Error bounds on the O1–C4 spin correlation in 1,2-oxaborine

1,2-Oxaborine, C₄H₅BO, is the planar ring O–BH–CH–CH–CH–CH, numbered 1 to 6 in that order. The ring atoms lie on a circle in the yz plane, with z pointing from its centre to O1 and numbers increasing from +z towards +y, and outside bonds are radial. It has O1–B2 = 1.39, B2–C3 = 1.53, C3–C4 = 1.38, C4–C5 = 1.43, C5–C6 = 1.37, C6–O1 = 1.33, B–H = 1.19 and C–H = 1.09 Å. Ĥ is the Coulomb Hamiltonian of 6 π electrons (36 more are frozen) in 6 orbitals: π₁² π₂² π₃² of Hartree–Fock (RHF) in cc-pVDZ, and the 3 virtual π combinations closest to the STO-3G space. Its rounded integrals define a finite-basis problem, not the continuum one. Energies are in mEh, with totals counted from E(RHF) = −253.974 Eh. The Fock levels are π₁ −606 (66% on O1), π₂ −424 (36% on C4), π₃ −318 (32% on C3), π₄ 184 (30% on C4), π₅ 263 (41% on B2) and π₆ 430 (25% on C3). Percentages are uncertified weights of orbitals on atoms and, below, of vectors in excitations i → a of the RHF determinant (only the largest are listed).

ψ is the lowest of 175 ¹A′ states (in Cs), and A is the O1–C4 spin correlation, the scalar product of the π spins on the two atoms. Operators are projected on these states. Atomic orbitals are the valence STO-3G functions, projected on the active orbitals and Löwdin-orthogonalized. Enclose ⟨A⟩ in ψ from the means E, a and standard deviations σ, Δ of Ĥ, A in trial states φ: Ritz vectors in the Hartree–Fock determinant's Krylov spaces. A sharp floor under the second level may be used. Bounds are rounded outwards. Widths are taken from the printed bounds; other table entries, intermediate steps and diagnostics use unrounded values.

As an exception, ratios quoted in the text come from the printed numbers. Bounds on sin θ are rounded up, and the worst-case cos θ down.

On the ¹A′ states, verified factorizations give A₋ = −0.75 ≤ A ≤ A₊ = 0.25. The determinant's Δ² = 0.178² is 23% π₁ π₂ → π₄², 14% π₁ π₂ → π₄ π₆ and 13% π₂² → π₄², and its σ² = 208² is 11% π₂ π₃ → π₄ π₆, 10% π₂² → π₄² and 9.8% π₂ π₃ → π₄ π₅. The second ¹A′ level (59% π₃ → π₄), rounded down, is β = 224. A verified Cholesky factorization of Ĥ − β plus a rank-one term proves that only ψ lies below it (this step needs the whole matrix, and is not timed below).

Write ψ = φ cos θ + χ sin θ, with χ ⊥ φ. Any admixture of levels above β adds to the spread of φ's energy, so (Temple, Eckart) tan θ ≤ σ/(β − E), which for Krylov 2 is 85.42/(224 + 46.1): at worst, sin θ = 0.302 and cos θ = 0.9533. If B ⪰ 0 has mean b in φ, Cauchy–Schwarz gives ⟨B⟩ ≥ ⟨ψ|B|φ⟩²/b ≥ (b cos θ − Δ sin θ)²/b for a positive bracket (Weinhold). Here a = −0.015 and Δ = 0.2087. For B = A + 0.75 the bracket is 0.735×0.9533 − 0.2087×0.302 = 0.638, so ⟨A⟩ ≥ −0.75 + 0.638²/0.735 ≈ −0.20. For B = 0.25 − A the bracket is 0.265×0.9533 − 0.2087×0.302 = 0.190, so ⟨A⟩ ≤ 0.25 − 0.190²/0.265 ≈ 0.12.

The same steps for each trial state, with the milliseconds taken to find it, give:
φ | dimension | ms | E | σ | a | Δ | sin θ ≤ | lower | upper
RHF | 1 | <0.1 | 0.0 | 208 | −0.011 | 0.178 | 0.680 | −0.52 | 0.24
Krylov 2 | 2 | 0.3 | −46.1 | 85.4 | −0.015 | 0.209 | 0.302 | −0.20 | 0.12
Krylov 4 | 4 | 0.6 | −52.7 | 21.8 | −0.019 | 0.220 | 0.0787 | −0.058 | 0.016
Krylov 6 | 6 | 0.7 | −53.1 | 7.73 | −0.020 | 0.222 | 0.0279 | −0.033 | −0.007
Krylov 8 | 8 | 1 | −53.2 | 2.76 | −0.0196 | 0.222 | 0.00995 | −0.0242 | −0.0152
Krylov 12 | 12 | 1 | −53.2 | 0.212 | −0.01910 | 0.221 | 0.000764 | −0.01945 | −0.01876
Krylov 16 | 16 | 2 | −53.2 | 0.0212 | −0.019085 | 0.221 | 7.64×10⁻⁵ | −0.019119 | −0.019051

The RHF value, −0.0111287, is first excluded by Krylov 8, and Krylov 16 proves that correlation in this space lowers ⟨A⟩ by 0.007922 to 0.007991. ⟨A⟩ is negative, as Krylov 6 is the first to prove. The width at Krylov 16 is 0.85% of 0.00796, the distance from RHF's −0.01113 to the uncertified true −0.01909.

Diagonalization (uncertified) gives E₀ = −53.19 and ⟨A⟩ = −0.0190884, and locates the slack. For some of the trial states, the table compares the bound on sin θ that an exact E₀ would allow with the true value, and then shows what the error χ is made of and how much it changes ⟨A⟩:
φ | E − E₀ | Eckart's √((E − E₀)/(β − E₀)) | true sin θ | χ | unsigned cosine of χ and (A − a)φ | linear term, sin 2θ ⟨χ, Aφ⟩ | ⟨A⟩ − a
Krylov 2 | 7.0 | 0.16 | 0.10 | 62% doubles | 0.098 | −0.0041 | −0.0041
Krylov 4 | 0.49 | 0.042 | 0.031 | 66% singles | 0.0064 | 8.8×10⁻⁵ | 0.00011
Krylov 6 | 0.068 | 0.016 | 0.012 | 79% singles | 0.18 | 0.00097 | 0.00097
Krylov 8 | 0.0071 | 0.0051 | 0.0035 | 51% singles | 0.35 | 0.00055 | 0.00055
Krylov 12 | 5.5×10⁻⁵ | 0.00045 | 0.00036 | 75% singles | 0.091 | 1.5×10⁻⁵ | 1.5×10⁻⁵

At Krylov 4, the bound on sin θ is 2.5 times the truth: it allows for an error only 277 above E₀, while the root-mean-square excitation is 696. For Krylov 4, (A − a)φ is 82% doubles and χ mainly singles, and taking the two as parallel overstates the linear term 160-fold.

With Krylov 16's sin θ ≤ 7.64×10⁻⁵, the same quantity at some other places is bounded too:
place | range | RHF | a | Δ | lower | upper
O1–B2 | [−0.75, 0.25] | −0.1139 | −0.154049 | 0.312 | −0.154097 | −0.154001
B2–C3 | [−0.75, 0.25] | −0.0773 | −0.081684 | 0.275 | −0.081726 | −0.081641
C3–C4 | [−0.75, 0.25] | −0.2584 | −0.36423 | 0.384 | −0.36429 | −0.36416
C4–C5 | [−0.75, 0.25] | −0.0746 | −0.10938 | 0.350 | −0.10944 | −0.10932
C5–C6 | [−0.75, 0.25] | −0.2628 | −0.36908 | 0.384 | −0.36914 | −0.36901
C6–O1 | [−0.75, 0.25] | −0.0676 | −0.076643 | 0.269 | −0.076684 | −0.076601
O1–C3 | [−0.75, 0.25] | −0.0003 | 0.010411 | 0.187 | 0.010382 | 0.010440

This proves the order C5–C6 < C3–C4 < O1–B2 < C4–C5 < B2–C3 < C6–O1 < O1–C4 < O1–C3, whereas RHF puts C4–C5 above B2–C3.